A copper complex with 14 nuclei, in a field

An electron spin 1/2 has H = 100 Sᶻ + Σ A S·I (model values, MHz) with 1 × ⁶³Cu (I = 3/2, A = 60), 4 × ¹H (I = 1/2, A = 10), 8 × ¹H (I = 1/2, A = 3) and 1 × ³¹P (I = 1/2, A = −2). Bound the lowest energy E at M = Sᶻ + Σ Iᶻ = −11/2, −1/2 and 11/2.

Bounds are rounded outwards (lower ones down, upper ones up), and the pieces' minima and the coefficients in Hψ/ψ are rounded down. Gains and percentages come from the printed bounds.

A star of bonds has no sign problem, so by Perron–Frobenius each group's total spin K is maximal in the lowest state, K = (3/2, 2, 4, 1/2). Give each a piece A S·K + βSᶻ − μm, with m = Sᶻ + Kᶻ. These sum to H − μM if Σβ = 100 + 3μ, and then E ≥ μM + the sum of their minima. Their lower Breit–Rabi levels are −A/4 − μm − ½√(A²(K+½)² + 2Aβm + β²), or AK/2 ± β/2 − μm in the stretched states m = ±(K+½). With μ = 0, β = (86, 13, 1, 0) gives E ≥ −104.605 − 19.705 − 7.896 − 0.500 = −132.706 at every M.

Barta's bound is E ≥ min Hψ/ψ for any ψ > 0, with the off-diagonal elements made negative. View a group as 2K qubits with n up, and take ψ = Π zⁿ. To the diagonal energy, flip-flops add −Σ|A|z(2K − n)/2 with the electron up, and −Σ|A|n/(2z) with it down.

M = −11/2. The basis state Sᶻ = −1/2, Kᶻ = (3/2, −2, −4, −1/2) gives E ≤ −(100 + 60×3/2 − 10×2 − 3×4 + 2×1/2)/2 = −79.5. With μ = −11 the minima are:
  A = 60, β = 52, at m = 1: −15 + 11 − ½√(120² + 6240 + 52²) ≥ −80.394
  A = 10, β = 24, at m = −3/2: −2.5 − 16.5 − ½√(25² − 720 + 24²) ≥ −29.966
  A = 3, β = 3, at m = −9/2 (stretched): 6 − 1.5 − 49.5 ≥ −45.000
  A = −2, β = −12, at m = 0: 0.5 − ½√(2² + 12²) ≥ −5.583
So E ≥ −80.394 − 29.966 − 45.000 − 5.583 + 60.5 = −100.443. With z = (1.4, 0.11, 0.03, 1), Hψ/ψ is at least:
  electron up, Σn = 2: −140.06 + 72n₁ + 5.55n₂ + 1.545n₃, least at (0, 0, 1, 1): −138.515
  electron down, Σn = 3: 10.5 − 51.429n₁ − 50.455n₂ − 51.5n₃, least at (0, 0, 3, 0): −144
So E ≥ −144 by Barta. Diagonalizing 25 states certifies [−98.7887, −98.7886], with ⟨Kᶻ⟩ ≈ (1.29, −1.92, −3.99, −0.50).

M = −1/2. The basis state Sᶻ = −1/2, Kᶻ = (3/2, 2, −3, −1/2) gives E ≤ −(100 + 60×3/2 + 10×2 − 3×3 + 2×1/2)/2 = −101. With μ = −2 the minima are:
  A = 60, β = 63, at m = 1: −15 + 2 − ½√(120² + 7560 + 63²) ≥ −93.513
  A = 10, β = 12.9, at m = 1/2: −2.5 + 1 − ½√(25² + 129 + 12.9²) ≥ −16.670
  A = 3, β = 20.8, at m = −5/2: −0.75 − 5 − ½√(13.5² − 312 + 20.8²) ≥ −14.452
  A = −2, β = −2.7, at m = 0: 0.5 − ½√(2² + 2.7²) ≥ −1.181
So E ≥ −93.513 − 16.670 − 14.452 − 1.181 + 1 = −124.816. With z = (1.5, 1.5, 1.1, 1), Hψ/ψ is at least:
  electron up, Σn = 7: −189.7 + 75n₁ + 12.5n₂ + 3.15n₃, least at (0, 0, 6, 1): −170.8
  electron down, Σn = 8: 10.5 − 50n₁ − 8.334n₂ − 2.864n₃, least at (3, 4, 1, 0): −175.7
So E ≥ −175.7 by Barta. Diagonalizing 79 states certifies [−116.1994, −116.1993], with ⟨Kᶻ⟩ ≈ (1.41, 1.96, −2.95, −0.50).

M = 11/2. The basis state Sᶻ = −1/2, Kᶻ = (3/2, 2, 3, −1/2) gives E ≤ −(100 + 60×3/2 + 10×2 + 3×3 + 2×1/2)/2 = −110. With μ = −0.5 the minima are:
  A = 60, β = 81, at m = 1: −15 + 0.5 − ½√(120² + 9720 + 81²) ≥ −102.080
  A = 10, β = 12, at m = 3/2: −2.5 + 0.75 − ½√(25² + 360 + 12²) ≥ −18.551
  A = 3, β = 6, at m = 5/2: −0.75 + 1.25 − ½√(13.5² + 90 + 6²) ≥ −8.279
  A = −2, β = −0.5, at m = −1 (stretched): −0.5 + 0.25 − 0.5 ≥ −0.750
So E ≥ −102.080 − 18.551 − 8.279 − 0.750 − 2.75 = −132.41. With z = (1.97, 16.8, 58.4, 1), Hψ/ψ is at least:
  electron up, Σn = 13: −1225.6 + 89.1n₁ + 89n₂ + 89.1n₃, least at (3, 4, 5, 1): −156.8
  electron down, Σn = 14: 10.5 − 45.229n₁ − 5.298n₂ − 1.526n₃, least at (3, 4, 7, 0): −157.061
So E ≥ −157.061 by Barta. Diagonalizing 25 states certifies [−123.9085, −123.9084], with ⟨Kᶻ⟩ ≈ (1.43, 1.99, 3.02, −0.50).

Each bound's distance from the upper end of E's enclosure, relative to that end's gain below the basis state. The last two bounds optimize a log ψ that is quadratic in the n's:
M | gain | pieces | Barta | quadratic, lower | quadratic, upper
−11/2 | 19.2886 | 8.6% | 234% | −98.809 (0.11%) | −98.7855 (0.016%)
−1/2 | 15.1993 | 57% | 391% | −117.86 (11%) | −116.1905 (0.058%)
11/2 | 13.9084 | 61% | 238% | −124.42 (3.7%) | −123.9082 (<0.01%)